Consistent marginals for a spin-1 Heisenberg strip with three sites, one heptagon and one octagon per cell

Each cell n ∈ ℤ has spins aₙ, bₙ and cₙ of length 1 (ħ = 1), and

H = Σₙ [aₙ·bₙ + aₙ·bₙ₊₁ + bₙ·cₙ + cₙ·aₙ₊₂].

Bound the ground-state energy per cell, e, by requiring a cluster's density matrix to look translation invariant.

Gaps and percentages come from the printed, rounded numbers.

On the consecutive sites c₁, a₂, b₂, c₂, a₃, b₃ (written c₁…b₃), sharing each term equally among its copies gives

K = (1/2) (a₂·b₂ + a₃·b₃) + a₂·b₃ + b₂·c₂ + c₁·a₃,

whose translates add up to H. The lowest sectors of K begin at −6.3601 for total spin 0 (15 multiplets), −5.820 for 1 (36) and −4.734 for 2 (40). So e ≥ −6.361 (bounds are verified and rounded outwards). Averaged over translations, the true state has the same reduced density matrix (marginal) on c₁a₂b₂ and c₂a₃b₃, and minimizing ⟨K⟩ under that condition raises the bound to −6.185. To see what matters, each row below requires one more operator to have the same mean on all its copies in the cluster. Each was picked for its gain and simplicity, from up to 13 tried at that step.

operator | copies' means in the previous optimal density matrix | e ≥ | part of the full gain so far
cₙ·aₙ₊₁ | −0.67, 0.32 | −6.223 | 78%
aₙ·bₙ | −0.63, −0.19 | −6.185 | 100%

The multipliers of these conditions add terms that cancel between translates. Rounded, they give the certificate

K′ = (1/3) a₂·b₂ + (2/3) a₃·b₃ + a₂·b₃ + b₂·c₂ + c₁·a₃ − (1/3) c₁·a₂ + (1/3) c₂·a₃.

The lowest sectors of K′ begin at −6.185 for total spin 0, −5.801 for 1 and −4.746 for 2. So e ≥ −6.185.

Matrix-product states of bond dimension χ give e ≤ −3.816 (χ = 2), −4.154 (χ = 4), −4.421 (χ = 8), −4.573 (χ = 16) and −4.684 (χ = 32). The best product state found has −3.679, so the correlation energy is about 1.005. The table's three lower bounds impose no condition, equal means for the terms of H, and equal marginals. The gap from the third to −4.684 is given relative to the correlation energy.

best cluster tried of each length | states | no condition | terms of H | marginals | gap | time
c₁…b₃ | 729 | −6.361 | −6.361 | −6.185 | 149% | 0.8 s
a₁…a₃ | 2187 | −5.694 | −5.672 | −5.238 | 55% | 0.7 s
a₁…b₃ | 6561 | −5.449 | −5.356 | −5.171 | 48% | 5 s

Hence −5.171 ≤ e ≤ −4.684. The lower bound comes from the marginals on a₁…b₃, by a separate certificate that is not printed. On a₁…b₃, operators outside H close 28% of the gap left at −5.356.

uncertified mean | optimum on 6 spins | on 8 | trial state
aₙ·bₙ | −0.331 | −0.910 | −0.994
aₙ·bₙ₊₁ | −1.951 | −1.440 | −1.063
bₙ·cₙ | −1.951 | −1.199 | −1.332
cₙ·aₙ₊₂ | −1.951 | −1.621 | −1.295
cₙ·aₙ₊₁ | −0.331 | −0.386 | −0.260

The optimum has entropy under 0.01 bits on c₁…b₃ but 4.56 on c₁a₂b₂, a drop that no translation-invariant state can have. On a₁…b₃ the drop is 1.7 bits.